Order of two Bloch levels at k = (1/2, 1/2, 0) in a base-centred orthorhombic lattice with space group C222

A particle in the infinite continuum has H = −∇² + V, with

V = −0.4 C₁ + 0.6 C₂ − 0.8 C₃
C₁ = cos z
C₂ = cos x cos y cos z
C₃ = sin x sin y sin z

The coordinates are the phases bᵢ·r of the conventional cell's reciprocal basis, so ∇² = ∂x² + 1.5∂y² + 0.5∂z², with energies in units of ħ²b₁²/2m. Reciprocal vectors G = (h, j, l) have integer entries with h + j even, and |G|² = h² + 1.5j² + 0.5l².

At Bloch vector k = (1/2, 1/2, 0), sector A is odd under (x, y, z) → (−x, −y, z). Sector B is even under (−x, −y, z). Bound their lowest levels, E_A and E_B, and Δ = E_B − E_A.

Bounds are rounded outwards (lower ones down, upper ones up), and each term in a sum's upper bound is rounded up. Percentages and bounds on Δ come from the printed numbers.

Term by term V ≥ −(0.4×1 + 0.6×1 + 0.8×1) = −1.8, and subdividing the cell proves V ≥ v = −1.01.

Sector A has symmetrized waves of kinetic energy 0.625, 1.125, 1.125, …, of which nine are needed.

function | kinetic energy t | mean square
f₁ = sin(x/2 + y/2) | 0.625 | 1/2
f₂ = sin(x/2 + y/2) sin z | 1.125 | 1/4
f₃ = sin(x/2 + y/2) cos z | 1.125 | 1/4
f₄ = sin(3x/2 − y/2) sin z | 3.125 | 1/4
f₅ = sin(3x/2 − y/2) cos z | 3.125 | 1/4
f₆ = sin(x/2 − 3y/2) sin z | 4.125 | 1/4
f₇ = sin(x/2 − 3y/2) cos z | 4.125 | 1/4
f₈ = sin(3x/2 + 3y/2) sin z | 6.125 | 1/4
f₉ = sin(3x/2 + 3y/2) cos z | 6.125 | 1/4

C₁f₁ = f₃
C₂f₁ = −(1/4) f₃ + (1/4) f₅ − (1/4) f₇ + (1/4) f₉
C₃f₁ = (1/4) f₂ + (1/4) f₄ − (1/4) f₆ − (1/4) f₈
Vf₁ = −0.2 f₂ − 0.55 f₃ − 0.2 f₄ + 0.15 f₅ + 0.2 f₆ − 0.15 f₇ + 0.2 f₈ + 0.15 f₉

So f₁ has energy θ = 0.625, and squared couplings (after normalization) w₂ = 0.2²/2 = 0.02, w₃ = 0.55²/2 = 0.15125, w₄ = 0.2²/2 = 0.02, w₅ = 0.15²/2 = 0.01125, w₆ = 0.2²/2 = 0.02, w₇ = 0.15²/2 = 0.01125, w₈ = 0.2²/2 = 0.02 and w₉ = 0.15²/2 = 0.01125. Orthogonal to f₁, H ≥ t + v ≥ 1.125 − 1.01 = 0.115. By the Schur complement, any E below 0.115 with Σ w/(t + v − E) ≤ θ − E is a lower bound. At E = −0.13 the sum is 0.17125/0.245 + 0.03125/2.245 + 0.03125/3.245 + 0.03125/5.245 ≤ 0.699 + 0.014 + 0.010 + 0.006 = 0.729, and θ − E = 0.755, so E_A ≥ −0.13. Temple's inequality gives nothing from f₁, since 0.115, the bound on the sector's second level, doesn't exceed θ. V averages 0 in f₃, so f₁ + u f₃ has energy (0.625 − 0.55 u + 0.5625 u²)/(1 + 0.5 u²), and u = 0.77 gives E_A ≤ 0.42.

Sector B starts at t = 0.625, 1.125, 1.125, …, of which nine are needed.

function | t | mean square
g₁ = cos(x/2 + y/2) | 0.625 | 1/2
g₂ = cos(x/2 + y/2) cos z | 1.125 | 1/4
g₃ = cos(x/2 + y/2) sin z | 1.125 | 1/4
g₄ = cos(3x/2 − y/2) cos z | 3.125 | 1/4
g₅ = cos(3x/2 − y/2) sin z | 3.125 | 1/4
g₆ = cos(x/2 − 3y/2) cos z | 4.125 | 1/4
g₇ = cos(x/2 − 3y/2) sin z | 4.125 | 1/4
g₈ = cos(3x/2 + 3y/2) cos z | 6.125 | 1/4
g₉ = cos(3x/2 + 3y/2) sin z | 6.125 | 1/4

C₁g₁ = g₂
C₂g₁ = (1/4) g₂ + (1/4) g₄ + (1/4) g₆ + (1/4) g₈
C₃g₁ = −(1/4) g₃ + (1/4) g₅ + (1/4) g₇ − (1/4) g₉
Vg₁ = −0.25 g₂ + 0.2 g₃ + 0.15 g₄ − 0.2 g₅ + 0.15 g₆ − 0.2 g₇ + 0.15 g₈ + 0.2 g₉

Here θ = 0.625, and w₂ = 0.25²/2 = 0.03125, w₃ = 0.2²/2 = 0.02, w₄ = 0.15²/2 = 0.01125, w₅ = 0.2²/2 = 0.02, w₆ = 0.15²/2 = 0.01125, w₇ = 0.2²/2 = 0.02, w₈ = 0.15²/2 = 0.01125 and w₉ = 0.2²/2 = 0.02. E must stay below 1.125 − 1.01 = 0.115. At E = 0.02 the sum is 0.05125/0.095 + 0.03125/2.095 + 0.03125/3.095 + 0.03125/5.095 ≤ 0.540 + 0.015 + 0.011 + 0.007 = 0.573, and θ − E = 0.605, so E_B ≥ 0.02. Temple fails, as 0.115 ≤ θ. V averages 0 in g₂, so g₁ + u g₂ has energy (0.625 − 0.25 u + 0.5625 u²)/(1 + 0.5 u²), and u = 0.45 gives E_B ≤ 0.57.

So far −0.4 ≤ Δ ≤ 0.7, which leaves the order open. Now let P project on a sector's n functions of least kinetic energy, listed above or not. Ritz's upper bound ignores the rest. Schur's lower bound keeps the couplings to them, but lowers V to −1.01 among them. Aronszajn's lowers W = V + 1.01 ≥ 0 to WP(PWP)⁻¹PW, and also bounds the second level, which Temple's inequality needs.

sector | n | Ritz (upper) | Schur | Aronszajn | Temple | (upper − best lower)/splitting | time
A | 1 | 0.63 | −0.13 | 0.00 | no bound | 427% | 4 ms
A | 3 | 0.392 | 0.343 | 0.347 | 0.196 | 31% | 4 ms
A | 8 | 0.374 | 0.355 | 0.356 | 0.271 | 12% | 4 ms
A | 18 | 0.3643 | 0.3582 | 0.3584 | 0.3197 | 4.0% | 4 ms
A | 41 | 0.359208 | 0.359181 | 0.359182 | 0.358780 | 0.018% | 8 ms
A | 93 | 0.35918396 | 0.35918386 | 0.35918386 | 0.35918124 | 6.8×10⁻⁵% | 16 ms
B | 1 | 0.63 | 0.02 | 0.07 | no bound | 380% | 2 ms
B | 3 | 0.538 | 0.494 | 0.497 | 0.346 | 28% | 3 ms
B | 8 | 0.523 | 0.502 | 0.502 | 0.403 | 14% | 4 ms
B | 18 | 0.5117 | 0.5056 | 0.5057 | 0.4629 | 4.1% | 5 ms
B | 41 | 0.506679 | 0.506644 | 0.506644 | 0.506045 | 0.024% | 8 ms
B | 93 | 0.50664712 | 0.50664704 | 0.50664704 | 0.50664485 | 5.4×10⁻⁵% | 19 ms

Hence 0.14746308 ≤ Δ ≤ 0.14746326, and A is lower. Among all the levels at this k (uncertified), E_A is band 1 and E_B is band 2.

First-order perturbation theory gives Δ = 0, missing the splitting. Second order gives 0.625 − 0.17125/0.5 − 0.03125/2.5 − 0.03125/3.5 − 0.03125/5.5 ≈ 0.2554 for A, which is provably too low, by about 70% of |Δ|. For B it gives 0.625 − 0.05125/0.5 − 0.03125/2.5 − 0.03125/3.5 − 0.03125/5.5 ≈ 0.4954, which is provably too low, by about 7.6% of |Δ|.

Against E_B ≈ 0.50665, at n = 8 the Ritz value, 0.52268, is 0.01603 too high and the Schur bound, 0.50210, is 0.00455 too low. The omitted part of the state has mean kinetic energy 4.6 and mean potential −0.2 (uncertified), where the bound assumes −1.01. Giving every omitted function the least of their kinetic energies, 3.625, makes the Schur bound 0.49129, which multiplies its error by 3.4. Using the floor −1.8 instead makes the Schur bound 0.49448, which multiplies its error by 2.7.